Ising model on the Kekulé-distorted honeycomb lattice, with J₁, J₂, J₃ and J₄

The infinite Kekulé-distorted honeycomb lattice has sites (0,−2), (2,−2), (−2,0), (2,0), (−2,2), (0,2), repeated with periods (7,0) and (0,7), with metric R² = x² + xy + y². Each site has a spin σ = ±1, and H = Σ J σᵢσⱼ, counting each pair once, with couplings labelled by symmetry class.

class | R² | example | pairs per site
1 | 4 | (2,0) to (0,2) | 1
2 | 9 | (2,0) to (5,0) | 1/2
3 | 12 | (−2,0) to (0,2) | 1
4 | 16 | (−2,0) to (2,0) | 1/2

Bound the ground-state energy per site, E₀, for (J₁, J₂, J₃, J₄) = (3, 1, 1, −1), (−3, −2, 1, 1), (−5, −3, 1, 1) and (20, −21, 10, 21).

With spatial averages C = ⟨σᵢσⱼ⟩, the energy per site is E = J₁C₁ + (1/2)J₂C₂ + J₃C₃ + (1/2)J₄C₄. An inequality that holds in every state of a small cluster can be averaged over all the cluster's symmetry images. That makes it a linear constraint on these moments in any configuration, periodic or not. Below, a, b, c, … are the values on a cluster's sites, in order, and brackets give the classes of their pairs. Each step adds a constraint that the last optimum violates, and minimizes E again. The steps were picked from a wider search, with the final certificate known.

For (3, 1, 1, −1), E = 3C₁ + (1/2)C₂ + C₃ − (1/2)C₄. Term by term, E ≥ −5 at the moments (C₁, C₂, C₃, C₄) = (−1, −1, −1, 1).
On the triangle a (2,0), b (−2,2), c (0,2) [ac, bc in class 1; ab in 3], ⟨(a+b+c)²⟩ = 3 + 4C₁ + 2C₃ ≥ 1, as the sum is odd, so L₁ = 1 + 2C₁ + C₃ ≥ 0. It was −2 at the last optimum; now linear programming gives E ≥ −3 at (−1, −1, 1, 1).
On the right triangle a (−2,0), b (2,0), c (0,2) [bc in 1; ac in 3; ab in 4], (b+c−a)² ≥ 1 gives L₂ = 1 + C₁ − C₃ − C₄ ≥ 0. It was −2; now E ≥ −7/3 at (−1/3, −1, −1/3, 1).
The certificate is E + 7/3 = (4/3)L₁ + (1/3)L₂ + (1/2)(1 + C₂) + (1/6)(1 − C₄), in which no term is negative. From above, a search of periodic cells suggests σ = −1 only at (−2,−5), (7,−5), (0,−2), (2,−2), (−5,0), (5,0), (−2,2), (0,2), (2,5), (7,5), (−2,7), (2,7), with periods (14,0), (0,14) (24-site cell). Per cell 16 of 24, 12 of 12, 16 of 24 and 0 of 12 pairs are antiparallel, which matches the optimum, so E₀ = −7/3.
Relative to the ordering energy (a uniformly random configuration’s energy minus this one’s), 7/3, the gap went 114%, 29%, 0, and dropping one constraint reopens it to 114% (L₁) or 29% (L₂). For general couplings the multipliers are (J₁ + J₃)/3 on L₁, (J₁ − 2J₃)/3 on L₂, J₂/2 on (1 + C₂) and (4J₃ − 2J₁ − 3J₄)/6 on (1 − C₄). Varying J₄ alone, the proof holds for J₄ ≤ −2/3. Above −2/3 the structure is beaten by σ = −1 only where x − y ≡ 2, 3 mod 7 (6-site cell), with moments (−1, −1, 1, −1).

For (−3, −2, 1, 1), E = −3C₁ − C₂ + C₃ + (1/2)C₄. With L₁ and L₂, E ≥ −11/2 at (1, 1, −1, −1).
On the sites of L₁, (a+b−c)² ≥ 1 gives L₃ = 1 − 2C₁ + C₃ ≥ 0. It was −2; now E ≥ −7/2 at (1, 1, 1, −1).
On the sites of L₂, (a+b−c)² ≥ 1 gives L₄ = 1 − C₁ − C₃ + C₄ ≥ 0. It was −2; now E ≥ −17/6 at (1/3, 1, −1/3, −1).
The certificate is E + 17/6 = (4/3)L₃ + (1/3)L₄ + (1 − C₂) + (1/6)(1 + C₄). Take σ = −1 only at (5,−5), (7,−5), (2,−2), (7,−2), (2,0), (5,0), (0,2), (5,2), (0,5), (2,5), (−5,7), (−2,7), with periods (14,0), (0,14) (24-site cell). Per cell 8 of 24, 0 of 12, 16 of 24 and 12 of 12 pairs are antiparallel, which matches the optimum, so E₀ = −17/6.
Relative to the ordering energy, 17/6, the gap went 94%, 24%, 0, and dropping one constraint reopens it to 94% (L₃) or 24% (L₄). The simpler choice of σ = +1 everywhere has moments (1, 1, 1, 1), so the certificate's nonzero term is 1 + C₄ = 2, and it lies (1/6)·2 = 1/3 above the lower bound.

For (−5, −3, 1, 1), E = −5C₁ − (3/2)C₂ + C₃ + (1/2)C₄. With L₁ to L₄, E ≥ −5 at (1, 1, 1, 1).
The certificate is E + 5 = (3/2)L₃ + (1/2)L₄ + (3/2)(1 − C₁) + (3/2)(1 − C₂). Take σ = +1 everywhere. Per cell 0 of 6, 0 of 3, 0 of 6 and 0 of 3 pairs are antiparallel, which matches the optimum, so E₀ = −5.
Relative to the ordering energy, 5, dropping one constraint reopens the gap to 60% (L₃) or 20% (L₄). As C₄ = 1 + L₃ + L₄ − 3(1 − C₁), and C₄ ≤ 1 always, any configuration within ε of E₀ has 1 − 2ε ≤ C₄ ≤ 1.

For (20, −21, 10, 21), E = 20C₁ − (21/2)C₂ + 10C₃ + (21/2)C₄. With L₁ to L₄, E ≥ −31 at (−1, 1, 1, −1).
On a (5,2), b (2,5), c (0,5), d (0,2), e (2,0), f (5,0) [bc, de, fa in 1; ab, cd, ef in 2], one of a = b, b ≠ c, c = d, d ≠ e, e = f, f ≠ a must fail. Their failure rates obey 3(1 − C₂)/2 + 3(1 + C₁)/2 ≥ 1, or L₅ = 4 + 3C₁ − 3C₂ ≥ 0. It was −2, but (−1/3, 1, −1/3, −1) still reaches −31.
On the sites of L₂, (a+b+c)² ≥ 1 gives L₆ = 1 + C₁ + C₃ + C₄ ≥ 0. It was −2/3; now E ≥ −73/3 at (−1/3, 1, 1/3, −1).
The certificate is E + 73/3 = (10/3)L₅ + 10L₆ + (1/2)(1 − C₂) + (1/2)(1 + C₄). Take σ = −1 only at (−2,−5), (5,−5), (−5,−2), (2,−2), (2,0), (5,0), (0,2), (7,2), (0,5), (7,5), (−5,7), (−2,7), with periods (14,0), (0,14) (24-site cell). Per cell 16 of 24, 0 of 12, 8 of 24 and 12 of 12 pairs are antiparallel, which matches the optimum, so E₀ = −73/3.
Relative to the ordering energy, 73/3, the gap went 27%, 27%, 0, and dropping one constraint reopens it to 27% (L₅) or 27% (L₆). For general couplings the multipliers are (J₁ − J₃)/3 on L₅, J₃ on L₆, (2J₃ − 2J₁ − J₂)/2 on (1 − C₂) and (J₄ − 2J₃)/2 on (1 + C₄). Varying J₂ alone, the proof holds for J₂ ≤ −20. Above −20 the structure is beaten by σ = −1 only where 2x + y ≡ 2, 5, 10, 11 mod 14 (12-site cell), with moments (−1, 1/3, 1, −1).

The searches whose results were kept took 0.3 s.